How many electrons can the nuclei of Si₂₉H₃₆ hold?

Nuclei are fixed anywhere in the continuum: 29 of charge 14 and 36 of charge 1. H is the nonrelativistic Coulomb Hamiltonian of N electrons, and E the bottom of its spectrum. Bound the largest N for which E is an eigenvalue.

The upper bounds in step 2 and the final percentage are rounded up.

1. Lieb's argument. Let φ = Σ μₖ/dₖ, with dₖ the distance to nucleus k and weights μₖ that sum to 1. Let ψ be a normalizable ground state, and take the inner product of (H − E)ψ = 0 with φ(rᵢ)⁻¹ψ, the weight being cut off far away if need be. The Hamiltonian without particle i is at least E, and the kinetic term is positive, as φ is superharmonic. Summing over i, the weighted repulsion averages less than the weighted attraction. Electron i's share in nucleus k is gᵢₖ = μₖ/(dᵢₖφᵢ) ≤ 1, and Gₖ = Σᵢ gᵢₖ, so the attraction is Σ ZₖGₖ/μₖ. A pair's weight is 1/φᵢ + 1/φⱼ = Σₖ gᵢₖgⱼₖ(dᵢₖ + dⱼₖ)/μₖ, and dᵢₖ + dⱼₖ ≥ rᵢⱼ, so the repulsion is at least Σ (Gₖ² − Gₖ)/(2μₖ). With cₖ = 2Zₖ + 1, some positions of the electrons therefore have Σ (Gₖ − cₖ/2)²/μₖ < Σ cₖ²/(4μₖ). Here Σ Gₖ = N and Σ cₖ = 29·29 + 36·3 = 949, so Cauchy–Schwarz gives 2N < 949 + √(Σ cₖ²/μₖ).

2. The weights.
Equal, with μ = 1/65 for charge 14 and 1/65 for charge 1: Σ cₖ²/μₖ = 29·29²·65 + 36·3²·65 = 1606345, so N < 1108.21.
In proportion to Zₖ, with μ = 7/221 for charge 14 and 1/442 for charge 1: Σ cₖ²/μₖ = 29·29²·221/7 + 36·3²·442 = 6392425/7, so N < 952.31.
In proportion to cₖ, with μ = 29/949 for charge 14 and 3/949 for charge 1: Σ cₖ²/μₖ = 29·29²·949/29 + 36·3²·949/3 = 900601, so N < 949.

3. From below. By Newton's theorem, one more electron in a spherical shell of large radius R feels at least the net charge of the rest, while its kinetic energy falls as 1/R² (Zhislin). The last electron sees a net charge 443 − N, so every N ≤ 442 is bound.

Result: the largest N is between 442 and 948, an excess of at most 115% of the nuclear charge.